Spin-3/2 Ising model on the rhombohedral lattice of chains, with J₁, J₂, J₃ and D

The infinite rhombohedral lattice of chains consists of the integer points (x, y, z) with x − y ≡ z mod 3, with metric R² = 10x² + 10xy + 10y² + z². Each site has a doubled spin S = ±1 or ±3, and H = Σ J SᵢSⱼ + Σ D Sᵢ², counting each pair once, with couplings labelled by symmetry class.

class | R² | example | pairs per site
1 | 9 | (0,0,0) to (0,0,3) | 1
2 | 11 | (0,0,0) to (1,0,1) | 3
3 | 14 | (0,0,0) to (0,1,2) | 3

Bound the ground-state energy per site, E₀, for (J₁, J₂, J₃, D) = (10, −3, −3, 13), (8, 3, 4, 10) and (4, −2, 2, 5).

With spatial averages Q = ⟨S²⟩ and C = ⟨SᵢSⱼ⟩, the energy per site is E = J₁C₁ + 3J₂C₂ + 3J₃C₃ + DQ. An inequality that holds in every state of a small cluster can be averaged over all the cluster's symmetry images. That makes it a linear constraint on these moments in any configuration, periodic or not. Below, a, b, c, … are the values on a cluster's sites, in order, and brackets give the classes of their pairs. Each step adds a constraint that the last optimum violates, and minimizes E again. The steps were picked from a wider search, with the final certificate known.

For (10, −3, −3, 13), E = 13Q + 10C₁ − 9C₂ − 9C₃. Term by term, E ≥ −239 at the moments (Q, C₁, C₂, C₃) = (1, −9, 9, 9).
On the pair a (0,0,0), b (1,0,1) [in class 2], ⟨(a−b)²⟩ = 2Q − 2C₂, so L₁ = Q − C₂ ≥ 0. It was −8 at the last optimum; now linear programming gives E ≥ −167 at (1, −9, 1, 9).
On (0,0,0), (0,1,2) [in class 3], ⟨(a−b)²⟩ = 2Q − 2C₃, so L₂ = Q − C₃ ≥ 0. It was −8; now E ≥ −135 at (9, −9, 9, 9).
On the triangle a (0,0,0), b (1,0,1), c (0,0,3) [ac in class 1; ab in 2; bc in 3], ⟨(a−b+c)²⟩ = 3Q + 2C₁ − 2C₂ − 2C₃ ≥ 1, as the sum is odd, so L₃ = −1 + 3Q + 2C₁ − 2C₂ − 2C₃ ≥ 0. It was −28; now E ≥ −9 at (9, −9, 9, −5).
On the sites of L₃, (2a−b+2c)² ≥ 1 gives L₄ = −1 + 9Q + 8C₁ − 4C₂ − 4C₃ ≥ 0. It was −8; now E ≥ −7 at (9, −7, 9, −3).
On (0,0,0), (1,0,1), (0,1,2) [ab, bc in 2; ac in 3], (a−b+c)² ≥ 1 gives L₅ = −1 + 3Q − 4C₂ + 2C₃ ≥ 0. It was −16, but (9, −7, 19/3, −1/3) still reaches −7.
On the tetrahedron a (0,0,0), b (1,0,1), c (0,1,2), d (0,0,3), add these lines, whose means follow the arrows:
  6(a² + d²) + b² + c² → 14Q
  12ad → 12C₁
  2bc − 5(ab + cd) → −8C₂
  −5(ac + bd) → −10C₃
Over 4⁴ states the least sum is 0, so L₆ = 7Q + 6C₁ − 4C₂ − 5C₃ ≥ 0. It was −8/3; now E ≥ −5 at (9, −5, 7, 1).
On a (0,1,−1), b (0,0,0), c (1,0,1), d (0,1,2), e (0,0,3), add:
  6(a² + b² + d² + e²) + 3c² → 27Q
  12(ad + be) → 24C₁
  −6(ab + bc + cd + de) → −24C₂
  −6(ac + ce) − 8bd → −20C₃
Over 4⁵ states the least sum is −33, so L₇ = 33 + 27Q + 24C₁ − 24C₂ − 20C₃ ≥ 0. It was −32; now E ≥ −3/2 at (5, −7/2, 7/2, 0).
The certificate is E + 3/2 = (67/32)L₃ + (1/64)L₅ + (17/32)L₆ + (7/64)L₇, in which no term is negative. From above, a search of periodic cells suggests S = −3 where z ≡ 0, 1 mod 8; S = +3 for 4, 5; S = −1 for 2, 7; otherwise S = +1 (8-site cell). Per cell SᵢSⱼ sums to −28 over 8, 84 over 24 and 0 over 24 pairs, which matches the optimum, so E₀ = −3/2.
Relative to the ordering energy (a uniformly random configuration’s energy minus this one’s), 65 + 3/2 = 133/2, the gap went 357%, 249%, 201%, 11%, 8.3%, 8.3%, 5.3%, 0, and dropping one constraint reopens it to 6.9% (L₃), 0.068% (L₅), 8.3% (L₆) or 5.3% (L₇). The simpler choice of S = −1 where z ≡ 0 mod 2; otherwise S = +1 (2-site cell) has moments (1, −1, −1, 1), so the certificate's nonzero terms are L₅ = 8 and L₇ = 40, and it lies (1/64)·8 + (7/64)·40 = 9/2 above the lower bound.

For (8, 3, 4, 10), E = 10Q + 8C₁ + 9C₂ + 12C₃. With L₁ to L₇, E ≥ −251 at (1, −9, −9, −9).
On the sites of L₁, ⟨(a+b)²⟩ = 2Q + 2C₂, so L₈ = Q + C₂ ≥ 0. It was −8; now E ≥ −2303/13 at (37/13, −9, −37/13, −9).
On (0,0,0), (0,0,3) [in class 1], ⟨(a+b)²⟩ = 2Q + 2C₁, so L₉ = Q + C₁ ≥ 0. It was −80/13; now E ≥ −171 at (9, −9, −9, −9).
On the sites of L₆, add:
  9(a² + d²) + 3(b² + c²) → 24Q
  18ad → 18C₁
  6(ab + cd) − 2bc → 10C₂
  12(ac + bd) → 24C₃
Over 4⁴ states the least sum is −36, so L₁₀ = 18 + 12Q + 9C₁ + 5C₂ + 12C₃ ≥ 0. It was −108; now E ≥ −75 at (9, 3, −9, −9).
On the sites of L₇, add:
  5(b² + d²) + 2(a² + e²) + c² → 15Q
  6(ad + be) → 12C₁
  4(ab + bc + cd + de) → 16C₂
  10bd + 2(ac + ce) → 14C₃
Over 4⁵ states the least sum is −7, so L₁₁ = 7 + 15Q + 12C₁ + 16C₂ + 14C₃ ≥ 0. It was −92; now E ≥ −632/21 at (9, −52/21, 6/7, −9).
On the sites of L₅, 3a² + 3c² − 2ab + 6ac − 2bc ≥ 0 in all 4³ states, so L₁₂ = 3Q − 2C₂ + 3C₃ ≥ 0. It was −12/7; now E ≥ −86/3 at (9, −4/3, 0, −9).
On the sites of L₇, add:
  9c² + 3(a² + b² + d² + e²) → 21Q
  11(ad + be) → 22C₁
  12(bc + cd) + 3(ab + de) → 30C₂
  12(ac + ce) + 6bd → 30C₃
Over 4⁵ states the least sum is −81, so L₁₃ = 81 + 21Q + 22C₁ + 30C₂ + 30C₃ ≥ 0. It was −88/3; now E ≥ −157/7 at (47/7, −27/7, 9/7, −41/7).
The certificate is E + 157/7 = (149/1218)L₁₀ + (113/812)L₁₁ + (295/609)L₁₂ + (193/812)L₁₃. Take S = −1 where z ≡ 0, 2 mod 14; S = +1 for 7, 9; S = −3 for 1, 5, 6, 10, 11; otherwise S = +3 (14-site cell). Per cell SᵢSⱼ sums to −54 over 14, 54 over 42 and −246 over 42 pairs, which matches the optimum, so E₀ = −157/7.
Relative to the ordering energy, 50 + 157/7 = 507/7, the gap went 316%, 214%, 205%, 73%, 11%, 8.6%, 0, and dropping one constraint reopens it to 1.0% (L₁₀), 5.1% (L₁₁), 5.2% (L₁₂) or 8.6% (L₁₃). As C₃ = −41/7 − (11/203)L₁₀ − (55/406)L₁₁ + (45/203)L₁₂ + (39/406)L₁₃, any configuration within ε of E₀ has −41/7 − (110/113)ε ≤ C₃ ≤ −41/7 + (27/59)ε.

For (4, −2, 2, 5), E = 5Q + 4C₁ − 6C₂ + 6C₃. With L₁ to L₁₃, E ≥ −1335/29 at (9, −9, 111/29, −155/29).
On the sites of L₅, −ab + ac − bc ≥ −9 in all 4³ states, so L₁₄ = 9 − 2C₂ + C₃ ≥ 0. It was −4; now E ≥ −2869/87 at (19/3, −19/3, 71/29, −119/29).
On the sites of L₃, 3a² + 3c² + 2ab + 6ac + 2bc ≥ 0 in all 4³ states, so L₁₅ = 3Q + 3C₁ + C₂ + C₃ ≥ 0. It was −48/29; now E ≥ −469/15 at (19/3, −83/15, 11/5, −23/5).
On a (0,0,−3), b (0,1,−1), c (0,0,0), d (1,0,1), e (0,0,3), add:
  7c² + 5(a² + e²) + 2(b² + d²) → 21Q
  8(ac + ce) → 16C₁
  4(ab + bd + de) → 12C₃
Over 4⁵ states the least sum is −7, so L₁₆ = 7 + 21Q + 16C₁ + 12C₃ ≥ 0. It was −56/15; now E ≥ −581/19 at (139/19, −121/19, 39/19, −93/19).
On the sites of L₇, add:
  a² + b² + c² + d² + e² → 5Q
  2(ad + be) → 4C₁
  2(ac + bd + ce) → 6C₃
Over 4⁵ states the least sum is −17, so L₁₇ = 17 + 5Q + 4C₁ + 6C₃ ≥ 0. It was −24/19; now E ≥ −61/2 at (7, −25/4, 9/4, −9/2).
The certificate is E + 61/2 = (25/8)L₁₄ + (1/4)L₁₅ + (3/16)L₁₆ + (1/16)L₁₇. Take S = −1 where z ≡ 0, 3 mod 16; S = +1 for 8, 11; S = −3 for 4, 5, 9, 10, 14, 15; otherwise S = +3 (16-site cell). Per cell SᵢSⱼ sums to −100 over 16, 108 over 48 and −216 over 48 pairs, which matches the optimum, so E₀ = −61/2.
Relative to the ordering energy, 25 + 61/2 = 111/2, the gap went 28%, 4.5%, 1.4%, 0.14%, 0, and dropping one constraint reopens it to 23% (L₁₄), 0.90% (L₁₅), 0.90% (L₁₆) or 0.14% (L₁₇). For general couplings the multipliers are (11J₁ − 25J₂ − 2J₃ − 8D)/16 on L₁₄, (11J₁ − J₂ − 2J₃ − 8D)/8 on L₁₅, (8D − 7J₁ − 3J₂ − 6J₃)/32 on L₁₆ and (3J₁ + 15J₂ + 30J₃ − 8D)/32 on L₁₇. Varying J₃ alone, the proof holds for 29/15 ≤ J₃ ≤ 3. Above 3 the structure is beaten by S = −1 where z ≡ 0 mod 5; S = −3 for 3, 4; otherwise S = +3 (5-site cell), with moments (37/5, −27/5, 9/5, −27/5).

The searches whose results were kept took 1 s.